Casimir bounds for Mn₁₀ as a 10-site fragment of the triangular lattice

All 10 sites are Mn²⁺ (s = 5/2). H = Σ J Sᵢ·Sⱼ over 15 bonds (model values, cm⁻¹):
J = 3 on 3–4, 4–7, 5–6, 5–10, 8–9
J = 2 on 1–3, 1–4, 2–5, 2–6, 3–7, 4–8, 5–9, 6–10, 7–8, 9–10
Bound E₀, the lowest of its 6.0×10⁷ energies, by splitting H into solvable pieces.

Bounds, including those in the coupled state's steps, are rounded outwards (lower ones down, upper ones up). Gaps, the slack and its shares come from the printed numbers.

If H is a sum of pieces, E₀ is at least the sum of their lowest eigenvalues. S(A) sums the spins on the sites A, so S(A)² = Σ s(s+1) + 2Σ Sᵢ·Sⱼ. Two such spins of sizes a and b, coupled to c (written a ⊗ b → c), have S(A)·S(B) = [c(c+1) − a(a+1) − b(b+1)]/2. Images are under (1 2)(3 6)(4 5)(7 10)(8 9).

Minimizing each bond, E₀ ≥ −10×2×(5/2)×(5/2 + 1) − 5×3×(5/2)×(5/2 + 1) = −306.25. That would need S₄·S(1,3,7,8) = −4×8.75 = −35, below its minimum −27.5.

A star is a site with some of its neighbours. A linear program shares the couplings among stars:
  2 S₄·S(1,3,7) ≥ −2×(5/2)×(15/2 + 1) = −42.5; likewise S₅·S(2,6,10)
  0.5 S₄·S(3,7,8) ≥ −0.5×(5/2)×(15/2 + 1) = −10.625; likewise S₅·S(6,9,10)
  0.5 S₇·S(3,4,8) ≥ −0.5×(5/2)×(15/2 + 1) = −10.625; likewise S₁₀·S(5,6,9)
  1.5 S₈·S(4,7,9) ≥ −1.5×(5/2)×(15/2 + 1) = −31.875; likewise S₉·S(5,8,10)
  0.5 S₃·S(1,4) ≥ −0.5×(5/2)×(5 + 1) = −7.5; likewise S₆·S(2,5)
  1.5 S₃·S(1,7) ≥ −1.5×(5/2)×(5 + 1) = −22.5; likewise S₆·S(2,10)
Pairs in several pieces get their full J: 1.5 + 0.5 = 2 on 1–3, 3–7, 4–8, 7–8; 2 + 2×0.5 = 3 on 3–4, 4–7; 2×1.5 = 3 on 8–9 (and pairs equivalent by symmetry). So E₀ ≥ −2×42.5 − 2×10.625 − 2×10.625 − 2×31.875 − 2×7.5 − 2×22.5 = −251.25. No weights do better: ⟨Sᵢ·Sⱼ⟩ = −8.75 on 1–3, 2–6, 4–7, 5–10, 8–9; −6.25 on 1–4, 2–5, 3–4, 3–7, 4–8, 5–6, 5–9, 6–10, 7–8, 9–10 obeys all such inequalities at this energy. But it makes S(1,3,4)² = 26.25 + 2×(−8.75 − 2×6.25) = −16.25, below its minimum 0.75.

Adding triangles:
  S(1,3,4)² ≥ (1/2)×(3/2) = 0.75; likewise S(2,5,6)²
  0.5 S(3,4,7)² ≥ 0.5×(1/2)×(3/2) = 0.375; likewise S(5,6,10)²
  S(4,7,8)² ≥ (1/2)×(3/2) = 0.75; likewise S(5,9,10)²
  S₃·S₇ ≥ −(5/2)×(5/2 + 1) = −8.75; likewise S₆·S₁₀
  3 S₈·S₉ ≥ −3×(5/2)×(5/2 + 1) = −26.25
Pairs in several pieces get their full J: 2 + 1 = 3 on 3–4, 4–7; 2×1 = 2 on 3–7 (and pairs equivalent by symmetry). Subtract the squares' s(s+1) terms, 15×8.75 = 131.25. So E₀ ≥ 2×0.75 + 2×0.375 + 2×0.75 − 2×8.75 − 26.25 − 131.25 = −171.25. Bicliques such as S(1,7)·S(3,4) gain nothing.

S(A)², S(B)² and S(A)·S(B) commute, so mixed pieces are solvable too, bonded or not:
  (1/2) S₄·S(1,3,7,8) + (1/8) S(1,3,7,8)² is least at 5/2 ⊗ 5 → 5/2: (1/2)×(−15) + (1/8)×30 = −15/4 [2 images]
  (5/4) S(1,7)·S(3,4) − (1/8) S(1,7)² + S(3,4)² is least at 5 ⊗ 3 → 2: (5/4)×(−18) − (1/8)×30 + 12 = −57/4 [2 images]
  (1/2) S₃·S(1,4,7) + (1/8) S(1,4,7)² is least at 5/2 ⊗ 9/2 → 2: (1/2)×(−55/4) + (1/8)×(99/4) = −121/32 [2 images]
  (3/2) S₈·S(4,7,9) + (3/10) S(4,7,9)² is least at 5/2 ⊗ 11/2 → 3: (3/2)×(−65/4) + (3/10)×(143/4) = −273/20 [2 images]
  −(1/4) S₁·S(7,8) + (1/8) S(7,8)² is least at 5/2 ⊗ 2 → 9/2: −(1/4)×5 + (1/8)×6 = −1/2 [2 images]
  −(3/5) S₈·S(5,10) + (1/5) S(5,10)² is least at 5/2 ⊗ 3 → 11/2: −(3/5)×(15/2) + (1/5)×12 = −21/10 [2 images]
  −(1/4) S₃·S₈ ≥ −(1/4)×(5/2)×(5/2) = −25/16; likewise S₆·S₉
Pairs in several pieces get their full J: 5/4 + 1/2 + 1/4 = 2 on 1–3, 1–4, 3–7; 2×1/4 − 2×1/4 = 0 on 1–7; 1/4 − 1/4 = 0 on 1–8, 3–8; 2 + 2×1/2 = 3 on 3–4; 5/4 + 3/5 + 1/2 + 2/5 + 1/4 = 3 on 4–7; 3/2 + 1/2 = 2 on 4–8; 3/5 − 3/5 = 0 on 4–9, 7–9; 3/2 + 2×1/4 = 2 on 7–8; 2×3/2 = 3 on 8–9 (and pairs equivalent by symmetry). Subtract the squares' s(s+1) terms, (167/20)×(35/4) = 1169/16. So E₀ ≥ −2×15/4 − 2×57/4 − 2×121/32 − 2×273/20 − 2×1/2 − 2×21/10 − 2×25/16 − 1169/16 = −609/4.

Any state's mean energy bounds E₀ from above. A collinear state with 3, 5, 6, 8 down frustrates 1–4, 4–7, 5–6, 9–10 and gives −3×18.75 − 8×12.5 + 2×12.5 + 2×18.75 = −93.75. In a coupled state Sᵢ acts as gᵢS(A) (projection theorem), with g = 1 at first. Joining A to B adds the energy K times the product S(A)·S(B), where K = Σ J gᵢgⱼ over the bonds between them:
  Align S(1,7) to 5: g = 1/2.
  Align S(2,10) to 5: g = 1/2.
  S(2,10) with S₅, 5 ⊗ 5/2 → 9/2: product (24.75 − 30 − 8.75)/2 = −7, K = 2×(1/2) + 3×(1/2) = 2.5, energy −17.5; g scales by (30 − 7)/24.75 = 92/99 and 7/99.
  S(2,5,10) with S₆, 9/2 ⊗ 5/2 → 2: product (6 − 24.75 − 8.75)/2 = −13.75, K = 2×2×(46/99) + 3×(7/99) = 205/99, energy −1025/36; g scales by (24.75 − 13.75)/6 = 11/6 and −5/6.
  S(2,5,6,10) with S₈, 2 ⊗ 5/2 → 9/2: product (24.75 − 6 − 8.75)/2 = 5, K = 0, energy 0; g scales by (6 + 5)/24.75 = 4/9 and 5/9.
  S(2,5,6,8,10) with S₉, 9/2 ⊗ 5/2 → 2: product (6 − 24.75 − 8.75)/2 = −13.75, K = 2×(14/243) + 3×(5/9) + 2×(92/243) = 617/243, energy < −34.91; g scales by (24.75 − 13.75)/6 = 11/6 and −5/6.
  S(2,5,6,8,9,10) with S₃, 2 ⊗ 5/2 → 9/2: product (24.75 − 6 − 8.75)/2 = 5, K = 0, energy 0; g scales by (6 + 5)/24.75 = 4/9 and 5/9.
  S(1,7) with S(2,3,5,6,8,9,10), 5 ⊗ 9/2 → 7/2: product (15.75 − 30 − 24.75)/2 = −19.5, K = 2×2×(1/2)×(5/9) + 2×(110/243)×(1/2) = 380/243, energy −2470/81; g scales by (30 − 19.5)/15.75 = 2/3 and 1/3.
  S(1,2,3,5…10) with S₄, 7/2 ⊗ 5/2 → 1: product (2 − 15.75 − 8.75)/2 = −11.25, K = 2×(1/3) + 3×(5/27) + 3×(1/3) + 2×(110/729) = 1840/729, energy −2300/81.
So E₀ ≤ −17.5 − 1025/36 − 34.91 − 2470/81 − 2300/81 < −139.77, with S = 1.

method | certified E₀ | relative gap to −144.32
15 bonds | ≥ −306.25 | 112%
+ 48 stars | ≥ −251.25 | 74%
+ 6 triangles | ≥ −171.25 | 19%
+ 4 bicliques | ≥ −171.25 | 19%
14 pieces as above | ≥ −152.25 | 5.5%
best mixed pieces found (1 s) | ≥ −152.06 | 5.4%
SDP, ⟨O†O⟩ ≥ 0 for O linear in the spins (25 moments, <0.1 s) | ≥ −169.32 | 17%
SDP, O quadratic (560 moments, 0.4 s) | ≥ −146.09 | 1.2%
collinear | ≤ −93.75 | 35%
coupled | ≤ −139.77 | 3.2%
matrix-product state (80 multiplets kept, S = 0, 2 s) | ≤ −144.32 | 0

Uncertified ⟨Sᵢ·Sⱼ⟩, averaged over images, in the matrix-product state (coupled state in brackets): −5.04 (−5.90) on 1–3, −4.40 (−3.63) on 1–4, −1.98 (−1.53) on 3–4, −5.72 (−5.90) on 3–7, −3.19 (−3.63) on 4–7, −3.31 (−1.24) on 4–8, −4.24 (−4.81) on 7–8, −7.48 (−7.64) on 8–9. The last split's slack, −144.32 + 152.25 = 7.93, divides among its pieces by how far their means in that state (from unrounded correlations) exceed their minima:
piece | mean | minimum | share with images
1.25 S(1,7)·S(3,4) − 0.125 S(1,7)² + S(3,4)² | −13.08 | −14.25 | 30%
1.5 S₈·S(4,7,9) + 0.3 S(4,7,9)² | −12.85 | −13.65 | 20%
−0.25 S₁·S(7,8) + 0.125 S(7,8)² | 0.20 | −0.5 | 18%
−0.6 S₈·S(5,10) + 0.2 S(5,10)² | −1.51 | −2.1 | 15%
0.5 S₃·S(1,4,7) + 0.125 S(1,4,7)² | −3.50 | −121/32 | 7%
−0.25 S₃·S₈ | −1.34 | −1.5625 | 6%
0.5 S₄·S(1,3,7,8) + 0.125 S(1,3,7,8)² | −3.55 | −3.75 | 5%
Rounding makes the shares total 101%.